Which solvable potential comes closest to a double Gaussian well in five dimensions?

In the continuum in five dimensions, H = −∇² + V(r) (ħ = 1, mass ½), with V(r) = −50e^(−r²) + 20e^(−4r²). With n radial nodes, bound the levels (n = 0, ℓ = 0), (n = 0, ℓ = 1), (n = 1, ℓ = 0) and (n = 0, ℓ = 2) by pointwise comparison with solvable potentials. Errors, in brackets, are relative to the binding energy.

Bounds are rounded outwards (lower ones down, upper ones up). Errors and the gap come from the printed numbers.

Let U be V plus the centrifugal term. If U − W ≥ c everywhere, min–max puts each level above c plus W's level, and U − W ≤ c puts it below. Each c is proved in interval arithmetic, for rounded parameters. Only some of the forms tried are listed. On each side the last is the best, leaving aside any that barely improves on a simpler one. Errors are measured from the middle of the node count's interval.

For n = 0, ℓ = 0, U = −50e^(−r²) + 20e^(−4r²) + 2/r², and a validated node count gives −15.117 < E < −15.116.
- The Coulomb form, W = s(s − 1)/r² − b/r, has the level −b²/(2n + 2s)². With s = 2 and b = 11.7: W = 2/r² − 11.7/r and U − W ≥ −11.14, tightest at r ≈ 0.68. Adding −(11.7/4)² ≈ −8.56 gives E ≥ −19.7 (30%).
- The Morse form, W = α²b²(e^(−2α(r − s)) − 2e^(−α(r − s))), has the level −α²(b − n − ½)² if b > n + ½, on the whole line, which only lowers it. With α = 2.1, s = 0.578 and b = 2.37: W = 24.770529[e^(−4.2(r − 0.578)) − 2e^(−2.1(r − 0.578))] and U − W ≥ −0.366, tightest at r ≈ 0.32 and 0.79. Adding −(2.1·1.87)² ≈ −15.421 gives E ≥ −15.79 (4.5%).
- From below, the search found no gain from moving s away from 2 in the Coulomb form.
- The pseudoharmonic form, W = s(s − 1)/r² + b²r², has the level b(4n + 2s + 1). With s = 2.17 and b = 4.52: W = 2.5389/r² + 20.4304r² and U − W ≤ −38.662, tightest at r ≈ 0.41 and 0.87. Adding 4.52·5.34 ≈ 24.137 gives E ≤ −14.52 (3.9%).
- The Pöschl–Teller form, W = α²s(s − 1)/sinh²(αr) − α²b(b + 1) sech²(αr), has the level −α²(b − s − 2n)² if b > s + 2n. With α = 0.66, s = 2.31 and b = 12.3: W = 1.31816916/sinh²(0.66r) − 71.259804 sech²(0.66r) and U − W ≤ 28.785, tightest at r ≈ 0.48 and 0.98. Adding −(0.66·9.99)² ≈ −43.473 gives E ≤ −14.68 (2.9%).
The gap is 7.3%. This is how far the two best curves lie from U:
r | 0.31 | 0.5 | 0.74 | 1 | 1.3
probability inside r | 2% | 15% | 51% | 84% | 97%
Morse, below | 0.01 | 0.77 | 0.05 | 0.55 | 2.03
Pöschl–Teller, above | 2.47 | 0.01 | 0.28 | 0.01 | 1.40

For n = 0, ℓ = 1, U = −50e^(−r²) + 20e^(−4r²) + 6/r², and a validated node count gives −7.281 < E < −7.280.
- Coulomb, with s = 3 and b = 19.8: W = 6/r² − 19.8/r and U − W ≥ −0.077, tightest at r ≈ 0.79 and ∞. Adding −(19.8/6)² ≈ −10.890 gives E ≥ −10.97 (51%).
- Pöschl–Teller, with α = 1.1, s = 3 and b = 5.66: W = 7.26/sinh²(1.1r) − 45.611676 sech²(1.1r) and U − W ≥ −0.018, tightest at r ≈ 0.87 and ∞. Adding −(1.1·2.66)² ≈ −8.561 gives E ≥ −8.58 (18%).
- Morse, with α = 2.4, s = 0.721 and b = 1.66: W = 15.872256[e^(−4.8(r − 0.721)) − 2e^(−2.4(r − 0.721))] and U − W ≥ −0.124, tightest at r ≈ 0.38 and 0.88. Adding −(2.4·1.16)² ≈ −7.751 gives E ≥ −7.88 (8.2%).
- Pseudoharmonic, with s = 3.07 and b = 4.34: W = 6.3549/r² + 18.8356r² and U − W ≤ −37.125, tightest at r ≈ 0.35 and 0.94. Adding 4.34·7.14 ≈ 30.988 gives E ≤ −6.13 (16%).
- Kratzer, with s = 5.73 and b = 74.6: W = 27.1029/r² − 74.6/r and U − W ≤ 35.744, tightest at r ≈ 0.66 and 1.2. Adding −(74.6/11.46)² ≈ −42.375 gives E ≤ −6.63 (8.9%).
- Pöschl–Teller, with α = 0.94, s = 3.47 and b = 7.69: W = 7.57324724/sinh²(0.94r) − 59.04754196 sech²(0.94r) and U − W ≤ 8.727, tightest at r ≈ 0.61 and 1.1. Adding −(0.94·4.22)² ≈ −15.736 gives E ≤ −7.00 (3.9%).

For n = 1, ℓ = 0, U = −50e^(−r²) + 20e^(−4r²) + 2/r², and a validated node count gives −1.673 < E < −1.672.
- Morse, with α = 2.3, s = 0.553 and b = 2.27: W = 27.258841[e^(−4.6(r − 0.553)) − 2e^(−2.3(r − 0.553))] and U − W ≥ −0.036, tightest at r ≈ 0.96 and ∞. Adding −(2.3·0.77)² ≈ −3.136 gives E ≥ −3.18 (90%).
- Pöschl–Teller, with α = 1, s = 2.37 and b = 6.57: W = 3.2469/sinh²(r) − 49.7349 sech²(r) and U − W ≤ 3.894, tightest at r ≈ 0.43 and 1.5. Adding −(1·2.2)² ≈ −4.840 gives E ≤ −0.94 (44%).

For n = 0, ℓ = 2, U = −50e^(−r²) + 20e^(−4r²) + 12/r², and a validated node count gives −0.2004 < E < −0.2003.
- The search found no useful lower bound of this kind.
- Pseudoharmonic, with s = 71.4 and b = 0.0187: W = 5026.56/r² + 0.00034969r² and U − W ≤ −2.6484, tightest at r ≈ 62. Adding 0.0187·143.8 ≈ 2.6891 gives E ≤ 0.041 (120%).

By these comparisons, the step from (n = 0, ℓ = 1) up to (n = 1, ℓ = 0) is between 3.8 and 7.0, which proves their order.